Weighted Anderson clusters for the spin-½ Heisenberg ladder with alternating rungs

Each cell n ∈ ℤ has spins aₙ, bₙ, cₙ and dₙ of length ½ (ħ = 1), and

H = Σₙ [aₙ·cₙ + bₙ·dₙ + cₙ·aₙ₊₁ + dₙ·bₙ₊₁ + 2 aₙ·bₙ + 1.5 cₙ·dₙ].

Bound the ground-state energy per cell, e, by sharing each coupling among its copies in a finite cluster, equally and then optimally.

Gaps and percentage ranges come from the printed, rounded bounds, and the ranges are rounded outwards (lower ends down, upper ends up).

If the translates of K add up to H, then e is at least K's lowest level. All bounds are verified and rounded outwards. On the consecutive sites b₁, c₁, d₁, a₂, b₂, c₂ (written b₁…c₂), equal shares give

K = a₂·c₂ + b₁·d₁ + c₁·a₂ + d₁·b₂ + 2 a₂·b₂ + (3/2) c₁·d₁.

The sectors of K begin at −3.012 for total spin 0 (5 multiplets), −3.1981 for 1 (9), −1.263 for 2 (5) and 1.875 for 3 (1). So e ≥ −3.199.

On b₁…d₂, equal shares give

K = a₂·c₂ + (1/2) (b₁·d₁ + b₂·d₂) + c₁·a₂ + d₁·b₂ + 2 a₂·b₂ + (3/4) (c₁·d₁ + c₂·d₂).

The sectors of K begin at −3.223 for total spin ½ (14 multiplets), −2.494 for 3/2 (14), −1.237 for 5/2 (6) and 1.875 for 7/2 (1). So e ≥ −3.223.

The lowest multiplet has ⟨b₁·d₁⟩ = −0.264 and ⟨b₂·d₂⟩ = −0.247; ⟨c₁·d₁⟩ = −0.55 and ⟨c₂·d₂⟩ = −0.66. To first order, moving part of a positive coupling to a copy with a higher mean raises the level, though the joint optimum need not follow this for every copy. Optimizing and rounding gives

K = a₂·c₂ + 0.7 b₁·d₁ + 0.3 b₂·d₂ + c₁·a₂ + d₁·b₂ + 2 a₂·b₂ + 1.4 c₁·d₁ + 0.1 c₂·d₂.

The sectors of K begin at −3.1792 for total spin ½, −3.003 for 3/2, −1.265 for 5/2 and 1.875 for 7/2. So e ≥ −3.180. This cluster's −3.179 in the table below uses the shares before rounding.

Matrix-product states of bond dimension χ give e ≤ −2.793 (χ = 2), −3.102 (χ = 4), −3.1254 (χ = 8) and −3.1257 (χ = 16 to 48). For 13 of the 32 clusters tried, picked by their results, the table has the lower bound with equal shares, that level's total spin, and the bound with optimized shares. A gap is the distance to −3.1257 as a fraction of |e| ≈ 3.1257.

cluster | spins | states | equal shares | total spin | gap | optimized | gap | time
b₁…c₂ | 6 | 64 | −3.199 | 1 | 2.3% | −3.199 | 2.3% | 0.01 s
b₁…d₂ | 7 | 128 | −3.223 | ½ | 3.1% | −3.179 | 1.7% | 0.04 s
a₁…d₂ | 8 | 256 | −3.383 | 0 | 8.2% | −3.167 | 1.3% | 0.08 s
c₁…c₃ | 9 | 512 | −3.228 | ½ | 3.3% | −3.147 | 0.68% | 0.1 s
a₁…b₃ | 10 | 1024 | −3.254 | 0 | 4.1% | −3.143 | 0.55% | 0.2 s
b₁…c₃ | 10 | 1024 | −3.152 | 1 | 0.84% | −3.138 | 0.39% | 0.1 s
c₁…d₃ | 10 | 1024 | −3.226 | 0 | 3.2% | −3.141 | 0.49% | 0.2 s
d₁…a₄ | 10 | 1024 | −3.152 | 1 | 0.84% | −3.138 | 0.39% | 0.2 s
b₁…d₃ | 11 | 2048 | −3.183 | ½ | 1.8% | −3.1339 | 0.26% | 0.3 s
a₁…d₃ | 12 | 4096 | −3.260 | 0 | 4.3% | −3.1322 | 0.21% | 0.7 s
d₁…d₄ | 13 | 8192 | −3.183 | ½ | 1.8% | −3.1298 | 0.13% | 0.9 s
b₁…c₄ | 14 | 16384 | −3.140 | 1 | 0.46% | −3.1289 | 0.10% | 3 s
d₁…a₅ | 14 | 16384 | −3.140 | 1 | 0.46% | −3.1289 | 0.10% | 2 s

So −3.1289 ≤ e ≤ −3.1257. The lower bound comes from the row b₁…c₄, by a separate certificate that is not printed. Optimized, b₁…c₃ already beats the −3.140 of 14 spins with equal shares. The cluster a₁…b₃, which cuts c₀·a₁, d₀·b₁ on the left and a₃·c₃, b₃·d₃ on the right, leaves an optimized gap of 0.0173, which is 1.4 times the 0.0123 of b₁…c₃, which cuts a₁·c₁, d₀·b₁, a₁·b₁ on the left and b₃·d₃, c₃·a₄, c₃·d₃ on the right. On b₁…d₃ optimizing gains 0.0491. With the rest kept equal, reweighting aₙ·cₙ, bₙ·dₙ, cₙ·aₙ₊₁ and dₙ·bₙ₊₁ alone recovers 7% of the unrounded gain; aₙ·bₙ alone, under 0.1%; cₙ·dₙ alone, 37% (separate gains need not add up).

On d₁…a₅, the rounded shares below, listed from left to right, prove e ≥ −3.1290. This cluster's −3.1289 in the table above uses the shares before rounding. At the optimum, some state of the lowest level gives all copies of a term one mean. The means are uncertified.

term | copies' means at equal shares | new shares | common mean at the optimum | trial state
aₙ·cₙ | −0.28, −0.25, −0.25 | 0.15, 0.59, 0.26 | −0.252 | −0.249
bₙ·dₙ | −0.25, −0.25, −0.27 | 0.22, 0.58, 0.2 | −0.252 | −0.249
cₙ·aₙ₊₁ | −0.25, −0.25, −0.33 | 0.45, 0.5, 0.05 | −0.252 | −0.249
dₙ·bₙ₊₁ | −0.26, −0.25, −0.25 | 0.08, 0.47, 0.45 | −0.252 | −0.249
aₙ·bₙ | −0.61, −0.61, −0.60 | 0.12, 1.14, 0.74 | −0.608 | −0.610
cₙ·dₙ | −0.59, −0.60, −0.57 | 0.49, 0.95, 0.06 | −0.604 | −0.607

The classical energy is −1.875, so fluctuations deepen it by 66.7 to 66.9%. Linear spin-wave theory gives −2.8487, above [−3.1289, −3.1257].

With coupling J on cₙ·dₙ, the cluster b₁…d₂ has these rounded best shares. The upper bounds use χ ≤ 16.

J | equal-share bound | shares of bₙ·dₙ | cₙ·dₙ | e ≥ | e ≤
0.375 | −2.628 | 0.4, 0.6 | 0.4, −0.025 | −2.601 | −2.508
0.75 | −2.802 | 0.5, 0.5 | 0.75, 0 | −2.774 | −2.696
2.25 | −3.695 | 1, 0 | 2, 0.25 | −3.641 | −3.598
3 | −4.191 | 1, 0 | 2.75, 0.25 | −4.126 | −4.096